Six neutrons in the 0i13/2 shell with an attraction in J = 4 pairs alone: bounds on the lowest I = 2 level

Six neutrons occupy one j = 13/2 orbit, a finite basis of 14 states. In MeV,
H = −n₄,
where n_J counts the pairs of angular momentum J = 0, 2, …, 12. The lowest level thus has as many J = 4 pairs as its quantum numbers permit. Bound E, the lowest of the seven levels with total spin I = 2.

Bounds are rounded outwards (lower ones down, upper ones up), and the certificate's collected terms down. Gaps and percentages come from the printed numbers.

⟨H⟩ depends only on the mean n_J ≥ 0, so minimizing it under any conditions that every state obeys bounds E from below. There are 6·5/2 = 15 pairs, so E ≥ 15·(−1) = −15. Written as a sum over pairs, I² fixes X = 6 n₂ + 20 n₄ + 42 n₆ + 72 n₈ + 110 n₁₀ + 156 n₁₂ at I(I + 1) + 6·4·j(j + 1) = 6 + 1170 = 1176. These sum rules give −8.559, at n₄ = 291/34 and n₁₂ = 219/34.

The square of the rank-k multipole operator (k = 2, …, 13) can't be negative. Recoupled into pairs, it is G_k = 6 + 2 Σ R_k(J) n_J ≥ 0, with R_k(J) = −14{13/2 13/2 J; 13/2 13/2 k} (a 6j symbol). With v particles unpaired (the seniority), the quasi-spin Casimir gives n₀ = (6 − v)(10 − v)/28. The levels divide into 1 with v = 2, 3 with v = 4 and 3 with v = 6, so n₀ ≤ 8/7.

Of these 13 inequalities the minimum violates four. Each step imposes the violated one that raises the bound most. Bounds come from the unrounded minima.
1. G₆ = 6 + (41990 n₀ − 969 n₂ − 15865 n₄ + 13521 n₆ − 3489 n₈ − 2425 n₁₀ − 10153 n₁₂)/20995 is −3.58 there. Imposing G₆ ≥ 0 gives E ≥ −7.089, at n₀ ≈ 1.28, n₄ ≈ 7.09 and n₁₂ ≈ 6.63. In its place, G₄ (which was −5.1) would give −7.344, G₁₂ (which was −2.3) would give −7.709 and G₉ (which was −0.77) would give −8.102.
2. G₉ = 6 − (193154 n₀ − 96577 n₂ + 74727 n₄ − 68471 n₆ + 59179 n₈ + 38051 n₁₀ + 2171 n₁₂)/96577 is −2.2 there. Imposing G₉ ≥ 0 gives E ≥ −6.764, at n₀ ≈ 0.7214, n₄ ≈ 6.763, n₆ ≈ 1.155 and n₁₂ ≈ 6.360. In its place, G₄ (which was −1.9) would give −6.808, G₃ (which was −1.9) would give −6.820 and n₀ ≤ 8/7 would give −7.009.
3. G₄ = 6 + (7956 n₀ + 3519 n₂ − 2263 n₄ − 3006 n₆ + 1494 n₈ + 2349 n₁₀ − 3861 n₁₂)/3978 is −3.45 there. Imposing G₄ ≥ 0 gives E ≥ −6.309, at n₀ ≈ 0.240, n₄ ≈ 6.31, n₆ ≈ 1.04, n₁₀ ≈ 3.26 and n₁₂ ≈ 4.15.
4. G₁₂ = 6 + (32300 n₀ + 1615 n₂ − 15675 n₄ − 7810 n₆ − 1310 n₈ − 75 n₁₀ − n₁₂)/16150 is −0.16 there. Imposing G₁₂ ≥ 0 gives E ≥ −6.294, at n₀ ≈ 0.288, n₂ ≈ 0.0811, n₄ ≈ 6.29, n₆ ≈ 0.956, n₁₀ ≈ 3.09 and n₁₂ ≈ 4.29.
Now all 13 hold. For a certificate, subtract the conditions with rounded multipliers, collect terms, and give all 15 pairs the lowest coefficient:
H ≥ H − 0.3002 G₆ − 0.3074 G₉ − 0.1448 G₄ − 0.09235 G₁₂ − 0.004823 (X − 1176)
≥ 0.60334 − 0.45990 n₀ − 0.45981 n₂ − 0.45976 n₄ − 0.45976 n₆ − 0.15590 n₈ − 0.45982 n₁₀ − 0.45976 n₁₂
≥ 0.60334 − 15·0.45990 ≥ −6.296. The unrounded certificate, which isn't printed, proves the stronger −6.294.
Leaving out one group at a time, the linear program falls to −8.102 without the even-rank G_k and to −6.808 without the odd-rank G_k, and can spare seniority.

Trial states in this sector bound E from above. The one of seniority 2, with n_J ≈ 1.14, 1.54, 1.76, 2.02, 2.08, 2.43, 4.04, gives E ≤ −1.755. One of greatest G₂, with n_J ≈ 0.90, 1.31, 2.57, 2.24, 1.67, 1.77, 4.54, gives E ≤ −2.573. The best I = 2 vector in 146 determinants (30 ms), with n_J ≈ 0.24, 0.75, 3.45, 2.30, 1.59, 3.23, 3.44, gives E ≤ −3.451. The best vector's excess of 2.845 MeV over −6.296 comes from the certificate's terms (multiplier times value in the unrounded state), led by 0.3002·3.03 for G₆ (32%), 0.3074·2.89 for G₉ (31%), 0.304·1.59 for n₈ (17%), 0.1448·2.61 for G₄ (13%) and 0.09235·1.96 for G₁₂ (6%). The other 1% is rounding and smaller terms.

For O of the form a†a†a† (T1) or a†a†a (T2), the three-body terms of O†O + OO† ≥ 0 cancel, which leaves 34 matrix conditions on the n_J, of size ≤ 7. Step 4 violates 24, above all T2 at rank 17/2. That one implies 147 n₀ + 125 n₂ − 74 n₄ + 70 n₆ + 14 n₈ + 33 n₁₀ − 12 n₁₂ ≥ 0, where step 4 has −296, and this cut alone gives −4.868. With all 34, a minimum (uncertified) has n_J ≈ 0.21, 0.66, 4.32, 1.63, 0.84, 4.11, 3.23.
conditions | E ≥ | gap | time
sum rules | −8.559 | 260% | <1 ms
linear program | −6.294 | 145% | 1 ms
+ T1 | −5.462 | 102% | 10 ms
+ T2 | −4.322 | 44% | 40 ms
Gaps to the upper bound are shares of the 1.967 MeV of binding below −1.484, the mean energy of all states. So −4.322 ≤ E ≤ −3.451 MeV, with the lower bound from the T2 row, whose own certificate isn't printed.

Nearby spins have these numbers of levels, two lower bounds and upper bound.
I | levels | linear program | + T1, T2 | E ≤
0 | 4 | −6.323 | −4.342 | −3.526
1 | 1 | −5.875 | −4.158 | −2.333
2 | 7 | −6.294 | −4.322 | −3.451
3 | 5 | −6.265 | −4.297 | −2.803
4 | 11 | −6.226 | −4.264 | −3.718
5 | 7 | −6.173 | −4.222 | −3.197
6 | 13 | −6.106 | −4.167 | −3.387
7 | 9 | −6.027 | −4.096 | −2.795
The ground state lies at or below −3.718. Run on all 24 possible spins, listed or not, the linear program leaves I ≤ 19 for it, the least bound among the rest being −3.428 at I = 20. Adding T1 and T2 leaves I ≤ 10, the least bound among the rest being −3.704 at I = 11.